Lehmann's bounds on two ¹A₁ levels of Be₂H⁷⁺ (equilateral triangle, R = 1.5 bohr)

Two electrons move in the continuum around fixed nuclei: Be(1), Be(2) and H form an equilateral triangle of side R, where R = 1.5. In atomic units Ĥ = h₁ + h₂ + 1/r₁₂, with h = −∇²/2 − 4/r_Be(1) − 4/r_Be(2) − 1/r_H. Energies omit the nuclear repulsion, 2·4/1.5 + 16/1.5 = 16. The point group is C2v, with Be(1) at (0, 0.75, −0.14), Be(2) at (0, −0.75, −0.14) and H at (0, 0, 1.15). In the sector ¹A₁ (totally symmetric), the levels are E₀ ≤ E₁ ≤ …, with each multiplet counted once. Enclose the lowest few together.

Energy bounds are rounded outwards (lower ones and ρ down, upper ones up), and certified gaps are rounded up. The height above E₀ and its percentage come from the printed bounds.

The states of h below −2.03 are counted by the eigenvalues above 1 of its Birman–Schwinger kernel. Expanding that in 1950 Sturmians, with a bound on the rest, shows that eigenvalue number 28 is at most 0.973, so there are only 27: 11×a₁ + 7×b₂ + 6×b₁ + 3×a₂. Gaussian orbitals |i⟩ approximate those, and 4×a₁ + b₁ + 3×b₂ + a₂ more allow for correlation. Bounds on their residuals prove h ≥ Σ eᵢ|i⟩⟨i| − 2.03(1 − P), where P projects on all 36. These are the main ones used below, with their radius about the centre of charge, their mean inverse distance from each kind of centre (which shows where they sit) and their e:

orbital | √⟨r²⟩ | ⟨1/r_Be(1)⟩ | ⟨1/r_H⟩ | e
1a₁ | 0.831 | 2.27 | 0.69 | −11.544
1b₂ | 0.866 | 2.40 | 0.67 | −11.188
2a₁ | 1.01 | 1.08 | 1.26 | −6.008
3a₁ | 1.11 | 1.08 | 0.66 | −5.477
4a₁ | 1.6 | 0.82 | 0.62 | −4.556
2b₂ | 1.4 | 0.88 | 0.78 | −4.384
3b₂ | 1.7 | 0.84 | 0.47 | −4.102

Without repulsion a configuration has its bare energy, the sum of its e. A state with an electron outside P is only known to lie above −11.544 − 2.03 = −13.574, a ceiling on every bound from these orbitals. Bazley's projection restores part of the repulsion: by Cauchy–Schwarz, 1/r₁₂ is at least the operator that is (Q r₁₂ Q)⁻¹ on a set Q of configurations and 0 elsewhere, so that replacement lowers every level.

Alone in Q, a configuration is lifted by 1/⟨r₁₂⟩, which is less than its true ⟨1/r₁₂⟩, while the others stay at their bare energies. The lowest few are:

sector | configuration | bare | ⟨r₁₂⟩ | bare + 1/⟨r₁₂⟩ | ⟨1/r₁₂⟩
¹A₁ | (1a₁)² | −11.544 − 11.544 = −23.088 | 1.020 | −22.11 | 1.56
¹A₁ | (1b₂)² | −11.188 − 11.188 = −22.376 | 1.048 | −21.42 | 1.64
¹A₁ | 1a₁ 2a₁ | −11.544 − 6.008 = −17.552 | 1.229 | −16.74 | 1.10
¹A₁ | 1a₁ 3a₁ | −11.544 − 5.477 = −17.021 | 1.207 | −16.19 | 1.13
¹A₁ | 1a₁ 4a₁ | −11.544 − 4.556 = −16.100 | 1.640 | −15.49 | 0.830
¹A₁ | 1b₂ 2b₂ | −11.188 − 4.384 = −15.572 | 1.538 | −14.92 | 0.899
¹A₁ | 1b₂ 3b₂ | −11.188 − 4.102 = −15.290 | 1.725 | −14.71 | 0.834

That projection supplies a ρ ≤ Eₙ. Take the lowest n Ritz functions ψ of K correlated Gaussians, with upper bounds λ and residuals r = (Ĥ − λ)ψ. If their matrix of (Ĥ − x)(Ĥ − ρ) has k negative eigenvalues, then at least k levels lie between x and ρ, so Eₙ₋ₖ > x. That is Lehmann's bound. Even with half its kinetic energy, h is certified to stay above −23. So with T the electrons' kinetic energy and any s > 0, Ĥ + c ≥ (T + s)/2 for c = 46 + s/2. Dividing the product by Ĥ + c gives a weighted bound, in which (ρ + c)μ takes the place of ‖r‖² when x is near λ, for a certified μ ≥ 2⟨r|(T + s)⁻¹|r⟩. For comparison, "one by one" estimates the gap from applying that to single functions from the top down, each taking as its ρ the better of the result for the level above and Bazley's bound on it.

¹A₁ has 15·16/2 (a₁⊗a₁) + 10·11/2 (b₂⊗b₂) + 7·8/2 (b₁⊗b₁) + 4·5/2 (a₂⊗a₂) = 213 configurations. With Q made from the lowest orbitals:

orbitals | size of Q | E₀ ≥ | E₁ ≥ | E₂ ≥
1 | 1 | −22.376 | −22.108 | −17.552
2 | 2 | −22.166 | −20.819 | −17.552
3 | 4 | −22.164 | −20.786 | −17.021
4 | 7 | −22.160 | −20.762 | −16.707
6 | 12 | −22.149 | −20.755 | −16.701
9 | 18 | −22.149 | −20.726 | −16.686
13 | 38 | −22.147 | −20.709 | −16.661
27 | 121 | −22.144 | −20.694 | −16.650
31 | 161 | −22.137 | −20.645 | −16.619
36 | 213 | −22.127 | −20.519 | −16.604

Take n = 2, ρ = −16.604, s = 10 and c = 51. In brackets is each Ritz value's gap to its weighted lower bound, with both rounded outwards:

K | λ₀ | λ₁ | seconds
8 | −22.077 (0.667) | −20.171 (2.104) | 0.8
16 | −22.101 (0.127) | −20.296 (0.252) | 1.3
32 | −22.108 (0.018) | −20.307 (0.041) | 3.0
64 | −22.1097 (0.0019) | −20.3087 (0.0040) | 8.7
128 | −22.10983 (0.00020) | −20.30892 (0.00041) | 28
256 | −22.109846 (0.000027) | −20.308935 (0.000074) | 100

At K = 256, the certified gaps compare with the estimates from the matrix's diagonal alone:

level | ‖r‖²/(ρ − λ) | unweighted gap | μ(ρ + c)/(ρ − λ) | weighted gap | one by one
E₀ | 1.17/5.505846 ≈ 0.21 | 0.22 | 4.24×10⁻⁶·34.396/5.505846 ≈ 2.6×10⁻⁵ | 0.000027 | 7.2×10⁻⁵
E₁ | 1.15/3.704935 ≈ 0.31 | 0.32 | 7.86×10⁻⁶·34.396/3.704935 ≈ 7.3×10⁻⁵ | 0.000074 | 7.3×10⁻⁵

level | leading configurations (uncertified) | best enclosure | height above E₀
E₀ | (1a₁)² 70%, (1b₂)² 29% | [−22.109873, −22.109846] | —
E₁ | (1b₂)² 69%, (1a₁)² 28% | [−20.309009, −20.308935] | [1.800837, 1.800938] (±0.0028%)